10 repelling beads joined by 9 springs into a tree

Classical beads a to j move in three dimensions. Each of the springs ab, bc, bi, bj, cd, ch, de, df, dg has the energy r²/2, and each of the 45 pairs of beads adds 1/r, r being their distance. Springs can cross. Enclose the lowest energy E₀.

Bounds are rounded outwards (lower ones down, upper ones up), the best c down, and energies in other dimensions up. Unless stated otherwise, gaps come from the printed bounds.

For any w > 0, 1/r ≥ m(w) − wr²/2 with m = (3/2)w^(1/3), and equality at w = 1/r³. Giving each pair a weight w leaves Σ m(w) plus a quadratic form in the positions, with the matrix Ω = L − L(w), where L is the springs' graph Laplacian and L(w) that of the weights. So Ω ⪰ 0 proves E₀ ≥ Σ m(w).

Equal weights. The degrees are 1, 4, 3, 4, 1, 1, 1, 1, 1, 1, and det(λ − L) = λ(λ − 1)⁴(λ² − 5λ + 1)(λ³ − 9λ² + 21λ − 10). Its lowest nonzero root, 0.2087, must cover the eigenvalue 10w of L(w), so w = 0.02087 and E₀ ≥ 18.58.

Paths. There are 9, 15, 12, 9 pairs at graph distances D = 1, 2, 3, 4. Try w = c/D³. By Cauchy–Schwarz a pair's r² is at most D times the sum of r² along a shortest path, so it loads each spring there by c/D², shared equally among such paths. The loads, divided by c, are
bc cd: 1 + 5/4 + 9/9 + 9/16 = 3.8125
ch: 1 + 2/4 + 6/9 = 2.1667
ab bi bj de df dg: 1 + 3/4 + 2/9 + 3/16 = 2.1597
Loads up to 1 keep Ω ⪰ 0, so c ≈ 0.2623. The unrounded c gives m ≈ 0.9602, 0.4801, 0.3201, 0.2400 and E₀ ≥ 21.84. Testing Ω directly allows c = 0.3567, for 24.20.

Free weights. E is convex in the Gram matrix of the beads, so its minimum in 9 dimensions is easy to find, and its unrounded distances give the best w, here rounded down.
pairs | D | r | w | m | r in 3D
ab bi bj de df dg | 1 | 1.298 | 0.457 | 1.1554 | 1.29–1.30
bc cd | 1 | 1.795 | 0.173 | 0.8358 | 1.80
ch | 1 | 1.231 | 0.536 | 1.2185 | 1.22
ac ce cf cg ci cj | 2 | 2.709 | 0.0502 | 0.5533 | 2.72–2.73
ai aj ef eg fg ij | 2 | 1.917 | 0.142 | 0.7826 | 1.89–1.93
bd | 2 | 3.470 | 0.0239 | 0.4321 | 3.50
bh dh | 2 | 2.421 | 0.0704 | 0.6194 | 2.41
ad be bf bg di dj | 3 | 4.277 | 0.0127 | 0.3500 | 4.11–4.41
ah eh fh gh hi hj | 3 | 3.222 | 0.0298 | 0.4650 | 3.01–3.61
ae af ag ei ej fi fj gi gj | 4 | 5.036 | 0.00783 | 0.2979 | 4.34–5.43
Ω has the diagonal 0.143, 2.324, 1.817, 2.324, 0.143, 0.143, 0.143, 0.144, 0.143, 0.143, and exact elimination finds only the positive pivots 0.143, 0.259, 0.237, 0.494, 0.0006, 0.0006, 0.0005, 0.0007, 0.0004. So E₀ ≥ 27.079. Weights of 14 digits (<0.01 s) give 27.092, and with the best of 150 descents in 3D,
27.092 ≤ E₀ ≤ 27.127.

Relative to the upper bound, the gap is 32% with equal weights, 19% with paths, 11% with the best c and 0.13% with free weights. The relaxed optimum spans 6 dimensions (numerically), with Σx² = 40.4, 3.09, 1.84, 1.84, 1.84, 1.84 along its principal axes. The trial has Σx² = 41.4, 6.33, 3.72. Of the gap, from unrounded values, 0.5% is the quadratic form Ω, and the tangents lose 99.5%, led by the rows of ah (60.8%), ae (28.7%) and ad (7.3%). The best energies found in 1D (31.641) and in 2D (27.510) obey the same bound.